Ground-state energy of a 2:1 mixture of vortices with Z = 1 and 8 in 2 dimensions

Classical vortices of the species P and Q, with charges Z = 1 and 8, fill a plane in the proportions 2:1. The pair energy is −Z_i Z_j ln r. A rigid background of charge density −1 neutralizes them, so a formula unit takes the area 10. Bound E₀, the infimum of the energy per formula unit P₂Q over all periodic arrangements, with any cell.

Bounds are rounded outwards (lower ones down, upper ones up). Gaps and other differences come from the printed bounds.

Spread each charge over a disc of radius a. That can only lower the repulsions, and the smeared system's field energy is nonnegative. Undoing the self-energy and the change in the background's attraction leaves (Z²/2)(ln a − 1/4) − πZa²/4 per particle (Onsager, Lieb and Narnhofer). With one radius for all, the best area is ΣZ²/ΣZ = 66/10, so a = 1.449 and E₀ ≥ −12.51 (bounds use the unrounded a). It's better to let each cover just the background that it neutralizes, which gives Z²(½ ln a − 3/8):
species | a | bound per particle | number
P | 0.56419 | −0.66119 | 2
Q | 1.5958 | −9.04462 | 1
The sum is E₀ ≥ −10.3670.

Neutral crystals can coexist as thick slabs, and their energies add. The table gives Ewald energies per particle. It has the pure crystals and the best compounds tried (overall or for this composition), whose free parameters are tuned within a range.
formula | structure type | if unmixed | change | value, at most
P | triangular | – | – | −0.660558
Q | triangular | – | – | −9.004693
PQ | checkerboard | −4.832626 | 0.0026 | −4.830004
PQ₂ | double rows (b/a = 3.74) | −6.223315 | 0.0028 | −6.220516
PQ₂ | snub square | −6.223315 | 0.0037 | −6.219653
P₂Q | double rows (b/a = 2.05) | −3.441936 | 0.013 | −3.428613
P₂Q | centred honeycomb | −3.441936 | 0.017 | −3.424441
P₂Q | snub square | −3.441936 | 0.32 | −3.120815
P₆Q | triangles in triangles | −1.852577 | −0.0044 | −1.856996
The lowest combination with the right composition is (2/3) Q + (1/3) P₆Q, with E ≤ −10.3361. Here P₆Q is p6mm with a = 4.021, Q at (0, 0), P at (0.422, 0.844). This state is 0.0309 above the better smearing bound. Overlaps account (from unrounded values) for 0.3% (P–P), 1.5% (P–Q) and 10.9% (Q–Q), and field energy for the rest.

More generally, replace each pair energy by a smooth h_ij(r) that is no larger. If the matrix of Fourier transforms ĥ_ij(k) is positive semidefinite, the sum of h over all pairs and self-pairs is a sum of squares over k, so keeping k = 0 alone gives E₀ ≥ [Σ n_i n_j ∫(h_ij − v_ij)/10 − Σ n_i h_ii(0)]/2, where n = 2, 1 and v_ij is the true pair energy. A semidefinite program takes h_ij as a Gaussian-smoothed pair energy plus a polynomial in r² times a Gaussian, and interval arithmetic verifies it. Its dual is the relaxed optimum, a set of neighbour shells (uncertified, and counted only above 0.02 neighbours) that no crystal need have. The uniform discs aren't among these functions, which is why a low degree can do worse. The table has the nearest shell of each kind of pair. Gaps are relative to ΣZ² = 66, the coupling of a formula unit.
method | P around P | Q around P | Q around Q | lower bound | gap | seconds (per Gaussian width)
one radius | – | – | – | −12.51 | 3.3% | –
own radii | – | – | – | −10.3670 | 0.047% | –
degree 3 | 6.9 at 1.11 | – | – | −10.534 | 0.30% | 0.5
degree 7 | 1.36 at 1.04 | 3.07 at 2.09 | 3.97 at 3.13 | −10.3678 | 0.048% | 1.0
degree 15 | 1.7 at 1.06 | 2.78 at 2.08 | 3.77 at 3.10 | −10.3561 | 0.030% | 1.4
degree 25 | 1.79 at 1.06 | 2.73 at 2.08 | 3.8 at 3.10 | −10.3556 | 0.030% | 3.3
So −10.3556 ≤ E₀ ≤ −10.3361. For comparison, Q has 6 Q around Q at 3.04; P₆Q has 2 P around P at 1.07, 2 Q around P at 2.08 and 6 Q around Q at 4.02.

Do the species mix? For one species with Z = 1 at density 1, the same method proves an energy ε of at least −0.6605588 per particle. By scaling, a fully separated state, whatever its crystals, has E ≥ Σ n Z²(ε + ¼ ln Z) ≥ −10.3259, and the pure crystals above give E ≤ −10.3258. The combination above is lower, so mixing saves between 0.0102 and 0.0298 per formula unit.